¹¹B in Elliott's model with Majorana exchange and pairing: Casimir bounds

¹¹B is modelled as three protons and four neutrons in the p shell, a finite basis of three oscillator orbitals, outside ⁴He. In MeV,
H = −0.1 Q·Q − 0.5 M − 0.2 P,
where Q = Σ √(16π/5) r²Y₂ is Elliott's quadrupole operator within the shell (oscillator length 1), M sums the exchange of positions over all pairs, and P is isovector pairing, which has the eigenvalue 3 on one fully coherent L = S = 0 pair. Bound the ground-state energy E.

After allowing for any numerical error, bounds are rounded outwards (lower ones down, upper ones up). Gaps come from the printed numbers.

E is at least the sum of the terms' separate minima, which group theory bounds. Q·Q = 4C − 3L(L + 1) ≤ 4C, with the SU(3) Casimir C = λ² + μ² + λμ + 3λ + 3μ. The orbital symmetry is a Young diagram of 7 boxes, with at most four columns (for the four spin–isospin states). Its greatest C comes from giving its rows to orbitals (n_z, n_x, n_y) in an extreme order, with λ = Σ(n_z − n_x) and μ = Σ(n_x − n_y). For [4 3],
4·(1,0,0) + 3·(0,1,0) = (4, 3, 0), so (λ, μ) = (1, 3) and C = 25.
M is fixed by the diagram, as pairs in a row minus pairs in a column: 9 − 3 = 6.
The four diagrams are:
diagram | quanta | (λ, μ) | C | M | −0.4 C − 0.5 M
[4 3] | (4, 3, 0) | (1, 3) | 25 | 6 | −13
[4 2 1] | 4·(1,0,0) + 2·(0,1,0) + (0,0,1) = (4, 2, 1) | (2, 1) | 16 | 3 | −7.9
[3 3 1] | 3·(1,0,0) + 3·(0,1,0) + (0,0,1) = (3, 3, 1) | (0, 2) | 10 | 1 | −4.5
[3 2 2] | 3·(1,0,0) + 2·(0,1,0) + 2·(0,0,1) = (3, 2, 2) | (1, 0) | 4 | −1 | −1.1

The SO(5) quasi-spin Casimir gives P = (7 − v)(11 − v)/8 + [t(t + 1) − T(T + 1)]/2, when v nucleons of isospin t are unpaired. For T ≥ 1/2, its greatest values are 15/2 at (v, t, T) = (1, 1/2, 1/2), 6 at (1, 1/2, 3/2), 11/2 at (3, 3/2, 1/2), 4 at (3, 1/2, 1/2) and 4 at (3, 3/2, 3/2). Together, E ≥ −13 − 0.2·(15/2) = −14.5 MeV.

The density-matrix conditions DQG (⟨O†O⟩ ≥ 0 for O quadratic in the nucleon operators) and T1, T2 (⟨O†O + OO†⟩ ≥ 0 for cubic O), averaged over isospin with ⟨T²⟩ ≥ 3/4, treat the terms together. The caps Q·Q ≤ 100, M ≤ 6 and P ≤ 15/2 can be added to them. Gaps to the best upper bound are shares of the quadrupole energy's cap, 10 MeV, and the relaxations' means are uncertified.
method | bound | gap | ⟨Q·Q⟩ | ⟨M⟩ | ⟨P⟩ | time
separate minima | ≥ −14.50 | 8.8% | – | – | – | –
DQG | ≥ −17.41 | 38% | 118.00 | 7.50 | 9.25 | 20 ms
DQG, caps | ≥ −14.50 | 8.8% | 100.00 | 6.00 | 7.50 | 20 ms
DQG, T1, T2 | ≥ −14.71 | 11% | 100.00 | 6.00 | 8.50 | 70 ms
DQG, T1, T2, caps | ≥ −14.50 | 8.8% | 100.00 | 6.00 | 7.50 | 70 ms
Hartree–Fock | ≤ −11.49 | – | 76.00 | 6.00 | 4.50 | 40 ms
diagonalization | ≤ −13.62 | – | 93.81 | 5.98 | 6.28 | 6 ms

The DQG optimum exceeds Q·Q's cap by 18, M's cap by 1.5 and P's cap by 1.75. Adding one cap alone raises its bound to −15.46 for Q·Q, −14.86 for M and −17.06 for P. With T1 and T2, the optimum exceeds P's cap by 1. In the best trial state, the terms fall short of their caps by 0.1·(100 − 93.81) ≈ 0.62 MeV (Q·Q), 0.5·(6 − 5.98) ≈ 0.01 MeV (M) and 0.2·(7.5 − 6.28) ≈ 0.24 MeV (P). In all, −14.50 ≤ E ≤ −13.62 MeV. Any other diagram raises the separate minima by at least 5.1, and E is at most 0.88 above them, so the ground state has weight at least 1 − 0.88/5.1 ≥ 0.82 in [4 3].